Eleven impenetrable particles of unequal masses

Point particles of masses 4, 1, 1, 4, 6, 4, 6, 4, 4, 4 and 4 keep that order in a hard box of length 1. H = −Σ(1/mᵢ)∂ᵢ², and ψ vanishes at every contact, so this is a billiard in an 11-simplex. Bound its ground energy E, in units of π².

Bounds are rounded outwards (lower ones down, upper ones up). Percentages come from the printed bounds.

Equal masses m are free fermions with E = 506/m, and adding mass lowers E, so 253/3 ≤ E ≤ 506.

Let s₀, …, s₁₁ be the gaps. Their product φ is positive, and its local energy Hφ/φ, whose minimum is a lower bound (Barta), is 1/(2s₀s₁) + 2/(s₁s₂) + 2/(s₂s₃) + 1/(2s₃s₄) + 1/(3s₄s₅) + 1/(2s₅s₆) + 1/(3s₆s₇) + 1/(2s₇s₈) + 1/(2s₈s₉) + 1/(2s₉s₁₀) + 1/(2s₁₀s₁₁). Apply AM–GM with the weights (5, 7, 8, 4, 4, 5, 4, 5, 5, 4, 6)/57. The resulting monomial is least at s = (5, 12, 15, 12, 8, 9, 9, 9, 10, 9, 10, 6)/114, so π²E ≥ 8×57³/(5⁵·6⁶·7⁷·8¹⁶·9³⁶·10²⁰·12²⁴·15¹⁵·16⁸·20²⁰·24¹⁴)^(1/57), or E ≥ 98.61.

Dropping the kinetic energy of every (k + 1)-th particle turns it into a wall that may stand anywhere. A block between walls costs e/length², and by Hölder the blocks together cost at least (Σ∛e)³. Unequal blocks are triangles and tetrahedra, certified by finite elements. Their e and all cube roots are rounded down.

k | frozen particles | blocks' masses and e | cost
1 | 1, 3, 5, 7, 9, 11 | (1) 1; (4) 1/4; (4) 1/4; (4) 1/4; (4) 1/4 | (1 + 0.629 + 0.629 + 0.629 + 0.629)³ ≥ 43.46
1 | 2, 4, 6, 8, 10 | (4) 1/4; (1) 1; (6) 1/6; (6) 1/6; (4) 1/4; (4) 1/4 | (0.629 + 1 + 0.550 + 0.550 + 0.629 + 0.629)³ ≥ 63.37
2 | 1, 4, 7, 10 | (1, 1) 5; (6, 4) 1.031; (4, 4) 5/4; (4) 1/4 | (1.709 + 1.010 + 1.077 + 0.629)³ ≥ 86.64
2 | 2, 5, 8, 11 | (4) 1/4; (1, 4) 2.812; (4, 6) 1.031; (4, 4) 5/4 | (0.629 + 1.411 + 1.010 + 1.077)³ ≥ 70.29
2 | 3, 6, 9 | (4, 1) 2.812; (4, 6) 1.031; (6, 4) 1.031; (4, 4) 5/4 | (1.411 + 1.010 + 1.010 + 1.077)³ ≥ 91.61
3 | 1, 5, 9 | (1, 1, 4) 9.474; (4, 6, 4) 3.132; (4, 4) 5/4 | (2.115 + 1.463 + 1.077)³ ≥ 100.8
3 | 2, 6, 10 | (4) 1/4; (1, 4, 6) 5.678; (6, 4, 4) 3.062; (4) 1/4 | (0.629 + 1.784 + 1.452 + 0.629)³ ≥ 90.76
3 | 3, 7, 11 | (4, 1) 2.812; (4, 6, 4) 3.132; (4, 4, 4) 7/2 | (1.411 + 1.463 + 1.518)³ ≥ 84.72
3 | 4, 8 | (4, 1, 1) 9.474; (6, 4, 6) 2.662; (4, 4, 4) 7/2 | (2.115 + 1.385 + 1.518)³ ≥ 126.3

Each particle moves in k of its k + 1 rows, so E ≥ 43.46 + 63.37 ≥ 106.8, E ≥ (86.64 + 70.29 + 91.61)/2 ≥ 124.2 and E ≥ (100.8 + 90.76 + 84.72 + 126.3)/3 ≥ 134.1. From above, try Πsᵃ, with a power a for each gap.

gap | adjacent Σ1/m | a | Σ(1/m)/(2a − 1) | mean s
s₀ | 1/4 | 1 | 1/4 | 3/44.5 = 0.067
s₁ | 1/4 + 1 = 5/4 | 7/4 | 1/2 | 4.5/44.5 = 0.101
s₂ | 1 + 1 = 2 | 2 | 2/3 | 5/44.5 = 0.112
s₃ | 1 + 1/4 = 5/4 | 7/4 | 1/2 | 4.5/44.5 = 0.101
s₄ | 1/4 + 1/6 = 5/12 | 5/4 | 5/18 | 3.5/44.5 = 0.079
s₅ | 1/6 + 1/4 = 5/12 | 5/4 | 5/18 | 3.5/44.5 = 0.079
s₆ | 1/4 + 1/6 = 5/12 | 5/4 | 5/18 | 3.5/44.5 = 0.079
s₇ | 1/6 + 1/4 = 5/12 | 5/4 | 5/18 | 3.5/44.5 = 0.079
s₈ | 1/4 + 1/4 = 1/2 | 5/4 | 1/3 | 3.5/44.5 = 0.079
s₉ | 1/4 + 1/4 = 1/2 | 5/4 | 1/3 | 3.5/44.5 = 0.079
s₁₀ | 1/4 + 1/4 = 1/2 | 5/4 | 1/3 | 3.5/44.5 = 0.079
s₁₁ | 1/4 | 1 | 1/4 | 3/44.5 = 0.067

With Σ(2a + 1) = 44.5 and the fourth column's sum, Dirichlet's integral gives π²E ≤ 43.5×42.5×(77/18)/4. A polynomial factor improves on it:

degree | terms | E ≤ | excess over 134.1 | time
0 | 1 | 200.4 | 49% | 9 ms
1 | 12 | 197.1 | 47% | 10 ms
2 | 78 | 181.9 | 36% | 20 ms
3 | 364 | 177.0 | 32% | 0.4 s

So 134.1 ≤ E ≤ 177.0, where the lower bound is that of k = 3. The last trial state has the mean gaps (0.064, 0.108, 0.126, 0.108, 0.075, 0.074, 0.074, 0.074, 0.078, 0.078, 0.078, 0.063).